Heat-bath dynamics of the paths of a 4-state Markov chain

A doubly infinite sequence of the letters a, b, c, d is a stationary Markov chain, whose transition matrix is [[2,1,1,0], [2,1,0,1], [1,0,1,2], [1,0,2,1]]/4. At rate 1 each site is redrawn given all the others. Bound the generator's gap Δ in equilibrium.

All bounds are rounded outwards (lower ones down, upper ones up). The percentage width comes from the printed bounds, as does the percentage after “at least”, which is rounded down.

Minus the generator is H = Σhᵢ, with projectors hᵢ = 1 − (conditional average over site i). In each context, with a dot for that site, the odds of a:b:c:d are
4:2:1:0 in a·a
2:1:0:0 in a·b b·b
2:0:1:0 in a·c
0:1:2:0 in a·d
4:2:0:1 in b·a
1:0:0:1 in b·c
0:1:0:1 in b·d
2:0:1:2 in c·a
1:0:1:4 in c·c
0:0:1:1 in c·d
2:0:2:1 in d·a
1:0:2:2 in d·c
0:0:4:1 in d·d
Elsewhere its value is forced.
The moves connect all fillings of 2 or more sites, so only constants are invariant.

Path coupling gives Δ ≥ κ if a one-site difference between two copies always heals faster, by κ, than it spreads. The same update rule extends to forbidden configurations, so the copies may pass through those. The difference heals at rate 1, and spreads at the total variation by which it shifts a neighbour's law. When the site beyond is a, b, c, d, that is:
difference | left | right | worst total
a/b | 1/7, 1/7, 3/5, 3/5 | 1/7, 0, 1/2, 2/3 | 19/15
a/c | 2/7, 5/14, 4/15, 1/5 | 16/35, 1/3, 2/3, 1/2 | 43/42
a/d | 4/7, 4/7, 2/5, 2/5 | 16/35, 1/3, 7/15, 1/3 | 109/105
b/c | 1/3, 1/2, 5/6, 4/5 | 16/35, 1/3, 1/3, 1/2 | 4/3
b/d | 2/3, 2/3, 1, 1 | 16/35, 1/3, 2/5, 4/5 | 9/5
c/d | 2/3, 1/2, 1/3, 2/5 | 1/5, 0, 4/15, 3/10 | 29/30
So κ = 1 − 9/5 = −4/5, which fails.

On 2 free sites (in parentheses) between fixed ones, the slowest blocks of H are
a(aa,ac,ba,bd,ca,cc,cd)c: [[32,−14,−12,0,−6,0,0], [−28,42,0,0,0,−14,0], [−24,0,51,−21,−6,0,0], [0,0,−21,49,0,0,−28], [−24,0,−12,0,71,−7,−28], [0,−28,0,0,−7,63,−28], [0,0,0,−14,−7,−7,28]]/42, characteristic polynomial x(x − 2)²(1134x⁴ − 4536x³ + 6309x² − 3546x + 664), eigenvalues 0, 0.385, 0.759, 1.24, 1.61, …
c(ab,ac,cc,cd,dc,dd)d: [[20,−20,0,0,0,0], [−10,35,−5,0,−20,0], [0,−5,40,−15,−20,0], [0,0,−15,30,0,−15], [0,−5,−5,0,16,−6], [0,0,0,−15,−24,39]]/30, characteristic polynomial x(x − 2)(360x⁴ − 1440x³ + 2012x² − 1144x + 221), eigenvalues 0, 0.420, 0.728, 1.27, 1.58, …
d(ab,ac,cc,cd,dc,dd)d: [[20,−20,0,0,0,0], [−10,34,−12,0,−12,0], [0,−6,33,−15,−12,0], [0,0,−15,21,0,−6], [0,−6,−12,0,24,−6], [0,0,0,−24,−24,48]]/30, characteristic polynomial x(5x − 2)(5x − 8)(x − 2)(15x² − 30x + 14), eigenvalues 0, 2/5, (15 − √15)/15, (15 + √15)/15, 8/5, …

A short certificate, checked exactly, is M = 0.55{h₁,h₂} + 0.45{h₂,h₃} + {h₁,h₃} + ΣᵢΣ_P aᵢ(P) Pᵢ ≥ 0, where h = ΣP, with one projector P for each context:
context | a₁, a₂, a₃ | 1 − Σa
a·a, b·a, b·d | 0.2, 0.4, 0.29 | 0.11
a·b, c·d | 0, 0.75, 0.14 | 0.11
a·c | 0.5, 0.38, 0.01 | 0.11
a·d | 0.1, 0.6, 0.19 | 0.11
b·b | 0.4, 0.3, 0.19 | 0.11
b·c | 0.2, 0.34, 0.35 | 0.11
c·a | 0.28, 0.4, 0.21 | 0.11
c·c | 0.22, 0.45, 0.22 | 0.11
d·a | 0.3, 0.5, 0.09 | 0.11
d·c | 0.25, 0.52, 0.12 | 0.11
d·d | 0.05, 0.6, 0.24 | 0.11
The anticommutators have total weight 1 at each distance up to 2, as in H², and farther terms commute and have products ≥ 0. So the translates of M add up to at most H² − 0.11H, and Δ ≥ 0.11.

The transfer matrix on a, b, c, d is [[2,1,1,0], [2,1,0,1], [1,0,1,2], [1,0,2,1]]/4. From (4x + 1)x(2x − 1)(x − 1) = 0 its top eigenvalue is 1, with left vector (15, 5, 11, 9) and right (1, 1, 1, 1). So P(aa) = 3/16, P(ab) = 3/32, P(ac) = 3/32, P(ba) = 1/16, P(bb) = 1/32, P(bd) = 1/32, P(ca) = 11/160, P(cc) = 11/160, P(cd) = 11/80, P(da) = 9/160, P(dc) = 9/80, P(dd) = 9/160.

Upper bounds. A test function Σₓe^(ikx)uₓ gives Δ ≤ f/S, its Dirichlet form over its variance, per site. Below, [w] is 1 where the string w occurs and 0 elsewhere. For u = [a] − [d] at k = 0, f sums probability × rate × |change|² over one direction of each move that contributes: (b→a)a 1/16 × 4/7 × 1; (b→a)b 1/32 × 2/3 × 1; a(c→a)a 3/128 × 4/7 × 1; a(c→a)c 3/128 × 2/3 × 1; b(d→a)a 1/128 × 4/7 × 4; b(d→a)c 1/64 × 1/2 × 4; b(d→b)a 1/128 × 2/7 × 1; b(d→b)d 1/128 × 1/2 × 1; c(c→a)a 11/640 × 2/5 × 1; c(c→a)c 11/640 × 1/6 × 1; c(d→a)a 11/320 × 2/5 × 4; c(d→a)c 11/160 × 1/6 × 4; c(d→c)a 11/320 × 1/5 × 1; c(d→c)c 11/160 × 1/6 × 1; c(d→c)d 11/320 × 1/2 × 1; d(c→a)a 9/320 × 2/5 × 1; d(c→a)c 9/320 × 1/5 × 1; d(d→a)a 9/640 × 2/5 × 4; d(d→a)c 9/320 × 1/5 × 4; d(d→c)a 9/640 × 2/5 × 1; d(d→c)c 9/320 × 2/5 × 1; d(d→c)d 9/640 × 4/5 × 1. S is the Fourier sum of the covariances at all distances. The best few distinct bounds from each length of string, with k the best multiple of π/2 or π/3 for each u:
u | mean | covariance at distance 0, 1, … | k | S | f | Δ ≤
[a] − [c] | 1/10 | 16/25, 67/800, 323/3200 | 0 | 291/250 | 0.414 | 0.356
[a] − [d] | 3/20 | 231/400, 33/200, 57/800 | 0 | 2403/2000 | 1583/4200 | 0.314
[b] − [c] | −3/20 | 151/400, 31/400, 89/1600 | 0 | 1483/2000 | 217/800 | 0.366
[b] − [d] | −1/10 | 17/50, 37/800, 173/3200 | 0 | 78/125 | 0.2158 | 0.346
[cd] | 11/80 | 759/6400, −121/6400, 99/6400 | 0 | 0.126 | 169/2400 | 0.559
[dc] | 9/80 | 639/6400, −81/6400, 99/6400 | 0 | 0.1162 | 673/9600 | 0.604
Optimizing u on 2, 3, 4, 5 sites (8, 24, 72, 216 parameters, 0.1 s) gives Δ ≤ 0.1703, 0.1674, 0.16718, 0.16715 at k = 0.

Lower bounds. Let εₘ be the least nonzero level of m consecutive terms with the worst fixed boundary. Terms more than 1 apart commute, so their products are ≥ 0, and ‖h‖ ≤ 1. Squaring the block and adding its translates, as Knabe did, then gives Δ ≥ (mεₘ − 1)/(m − 1). Gosset and Mozgunov's weights j(m + 1 − j) on the terms give (35/32)(ε₅ − 1/7) at m = 5. More flexibly, a semidefinite program makes Σᵢⱼhᵢhⱼ/(m − |i − j|) − γΣhᵢ/m + Y⊗1 − 1⊗Y ≥ 0 on the block, where Y acts on the excited states of m − 1 terms, within each class of strings that they connect. Over all translates Y cancels and only distant products are missing, so H² ≥ γH and Δ ≥ γ.
m | largest matrix | εₘ ≥ | that boundary | Knabe | Gosset–Mozgunov | unknowns in Y | γ | seconds
2 | 9 | 0.3850 | a…c | none | none | 26 | 0.106 | 0.05
3 | 27 | 0.3161 | d…a | none | 0.0223 | 334 | 0.1622 | 0.1
4 | 81 | 0.2651 | d…a | 0.0201 | 0.0775 | 3322 | 0.16639 | 6
5 | 243 | 0.2368 | d…a | 0.046 | 0.102 | – | not run | 0.2

What mattered at m = 3. Each version of that inequality is limited by a worst block state (uncertified), whose products at distance 0, 1, … add up to about the best γ, in units of its energy. With Y = 0 it has 26, 51, 23% of its energy on successive terms, whereas Y forces equal shares.
version | % of its energy in the leading contexts | products by distance | γ
Y = 0 | d·a: 28, a·a: 23, c·a: 21, d·c: 12, the rest: 16 | 1.000, −1.028, 0.011 | none
no products beyond distance 1 | a·a: 16.2, a·d: 13.2, c·a: 13.2, d·a: 10.2, the rest: 47.2 | 1.000, −0.872 | 0.128
full | a·d: 16, a·a: 15, c·a: 13, c·c: 11, the rest: 45 | 1.000, −0.851, 0.013 | 0.1622

So 0.16639 ≤ Δ ≤ 0.16715, a width of 0.45% of the upper bound. The level ε₅ exceeds Δ by at least 41%.